Random isotopes in a harmonic lattice of corner-sharing octahedra: the zero-point energy

Atoms of mass 1 on an infinite lattice of corner-sharing octahedra move in three dimensions. A spring along the unit vector d costs ½K(d·(x_i − x_j))², with K = 1 to first neighbours (4 springs per atom). Independently, with probability 1/3, each atom has its mass multiplied by 9.
Bound the quantum ground-state energy per atom, e, with ħ = 1.

Bounds and ranges, including those in percent, are rounded outwards (lower ends down, upper ends up). Gaps and other percentages come from the printed bounds.

Let ξ = 1 or 1/9 be the factor on an atom's inverse mass, so that ξ_k = ⟨ξᵏ⟩ = 19/27, 163/243, 1459/2187, 13123/19683, 118099/177147. With D the force-constant matrix in mass-weighted coordinates, e = ½ tr √D per atom. This is 2.26426 to 2.26789 if every ξ = 1, and 0.75475 to 0.75597 if every ξ = 1/9. It is jointly concave in the ξ's and, as a trace norm, jointly convex in their square roots. By Jensen's inequality, the uniform crystal with ξ = 19/27 gives e ≤ 1.9025, and that with ξ = 49/81 = ⟨√ξ⟩² gives e ≥ 1.7610. The latter is also the energy of two pure domains, up to rounding.

At most μ₀ = 3 modes per atom can have ω > 0. The moments μ_k = tr Dᵏ per atom are sums over closed walks on the atoms. Staying has the matrix weight Σ K ddᵀ/m, and stepping along a spring −K ddᵀ/m. Using one atom j times brings a factor ξ_j:
μ₁ = 8ξ₁ = 152/27
μ₂ = 24ξ₂ + 8ξ₁² = 14624/729
μ₃ = 80ξ₃ + 72ξ₁ξ₂ + 2ξ₁³ = 1733150/19683
μ₄ = 288ξ₄ + 320ξ₁ξ₃ + 152ξ₂² + 64ξ₁²ξ₂ ≈ 431.8921
μ₅ = 1088ξ₅ + 1440ξ₁ξ₄ + 1320ξ₂ξ₃ + 440ξ₁²ξ₃ + 410ξ₁ξ₂² + 20ξ₁³ξ₂ ≈ 2271.491

Now 2e sums ω over the modes, and μ_k sums ω²ᵏ. By Hölder's inequality, e ≤ ½√(μ₀μ₁) ≤ 2.0549 and e ≥ ½√(μ₁³/μ₂) ≥ 1.4911. Polynomials that are nonnegative for ω ≥ 0 and have no odd power beyond ω, summed over the modes, do better:
(ω − 1)²(ω − 2)²(ω² + 6ω + 11) = ω⁶ − 12ω⁴ + 75ω² − 108ω + 44 ≥ 0, so 216e ≤ 44μ₀ + 75μ₁ − 12μ₂ + μ₃, or e ≤ 1.8591.
ω(ω − 1.5)²(ω − 2.5)²(316ω³ + 2528ω² + 7201ω + 7680) = 316ω⁸ − 5597ω⁶ + 36387.25ω⁴ − 129135.9375ω² + 108000ω ≥ 0, so 216000e ≥ 129135.9375μ₁ − 36387.25μ₂ + 5597μ₃ − 316μ₄, or e ≥ 1.6361.

Such polynomials with n double roots need the moments up to μ_2n, and the best roots are Gauss nodes. The moments are exact, from an expansion in the fluctuations of ξ with the listed number of terms.
n | μ_2n/μ_(2n−1) | terms | e ≥ | e ≤ | gap/upper bound | seconds from n − 1 to n
2 | 4.90 | 2928 | 1.647 | 1.851 | 11% | 0.01
3 | 5.51 | 25848 | 1.701 | 1.805 | 5.8% | 0.09
4 | 5.85 | 214248 | 1.729 | 1.790 | 3.4% | 0.6
5 | 6.07 | 1732224 | 1.7467 | 1.7840 | 2.1% | 8
The moments haven't caught up with the lower bound from uniform crystals, and 1.7610 ≤ e ≤ 1.7840.

The random mixture lies at most 1.4% above two pure domains. At other probabilities, with n = 4 or the domains for the lower bound:
probability | μ₁ | μ₂ | e ≥ | e ≤ | excess over domains
0.1 | 328/45 | 28.271 | 2.1133 (domains) | 2.1313 | at most 0.86%
0.25 | 56/9 | 1856/81 | 1.8868 (domains) | 1.9133 | at most 1.5%
0.5 | 40/9 | 1184/81 | 1.509 (domains) | 1.541 | at most 2.1%
0.75 | 8/3 | 64/9 | 1.1321 (domains) | 1.1607 | at most 2.6%
0.9 | 1.6 | 224/75 | 0.9057 (domains) | 0.9279 | at most 2.5%